Ground state of 10 logarithmic charges on the real line

10 classical unit charges move on the real line, with the pair energy −ln|x − x′|. Each also has the energy U(x) = x²/2, from a harmonic trap. Find the lowest energy E₀, and how close small clusters come to it from below.

Bounds are rounded outwards (lower ones down, upper ones up). Gaps come from the printed bounds.

With the order fixed, every term is convex, so the energy lies above its tangent plane and a stationary point is that sector's minimum. Following Stieltjes, let y = Π(x − x_i). The force on x_i from the other mobile charges is y″/(2y′), and must equal U′ = x. So y″ + (−2x)y′ vanishes at all 10 zeros of y, and is a multiple of y. The leading power fixes the factor as −20.

The operator acts as x² ↦ −4x² + 2, x⁴ ↦ −8x⁴ + 12x², x⁶ ↦ −12x⁶ + 30x⁴, x⁸ ↦ −16x⁸ + 56x⁶, x¹⁰ ↦ −20x¹⁰ + 90x⁸. Matching powers from the top, each coefficient is the one before times −45/2, −7, −5/2, −3/4, −1/10, so y is proportional to the Hermite polynomial 32x¹⁰ − 720x⁸ + 5040x⁶ − 12600x⁴ + 9450x² − 945, with zeros at −3.436, −2.533, −1.757, −1.037, −0.343, 0.343, 1.037, 1.757, 2.533, 3.436.

The energy needs only symmetric functions. The discriminant Π(x_i − x_j)² is 2⁵·3²⁷·5¹⁵·7⁷, while Σx² = 45. So
E₀ = 22.5 − 2.5 ln 2 − 13.5 ln 3 − 7.5 ln 5 − 3.5 ln 7,
which lies between −12.945604 and −12.945603.

Cluster bounds, for comparison. Averaging over all subsets of m charges, E is 90/(m(m − 1)) times the mean energy of a subset in the weaker field tU, with t = (m − 1)/9. The same equation gives a subset's minimum, here for some of the m. The last column is the gap per pair, relative to the unit coupling.
m | t | polynomial | best positions | minimum | factor | lower bound | gap
2 | 1/9 | 2x² − 9 | −2.121, 2.121 | −0.94519 | 45 | −42.534 | 66%
3 | 2/9 | 4x³ − 27x | −2.598, 0, 2.598 | −2.05746 | 15 | −30.862 | 40%
4 | 1/3 | 4x⁴ − 36x² + 27 | −2.859, −0.909, 0.909, 2.859 | −3.33005 | 15/2 | −24.976 | 27%
6 | 5/9 | 200x⁶ − 2700x⁴ + 7290x² − 2187 | −3.154, −1.792, −0.585, 0.585, 1.792, 3.154 | −6.22232 | 3 | −18.667 | 13%
9 | 8/9 | 65536x⁹ − 1327104x⁷ + 7838208x⁵ − 14696640x³ + 6200145x | −3.385, −2.404, −1.558, −0.767, 0, 0.767, 1.558, 2.404, 3.385 | −11.17194 | 5/4 | −13.965 | 2.3%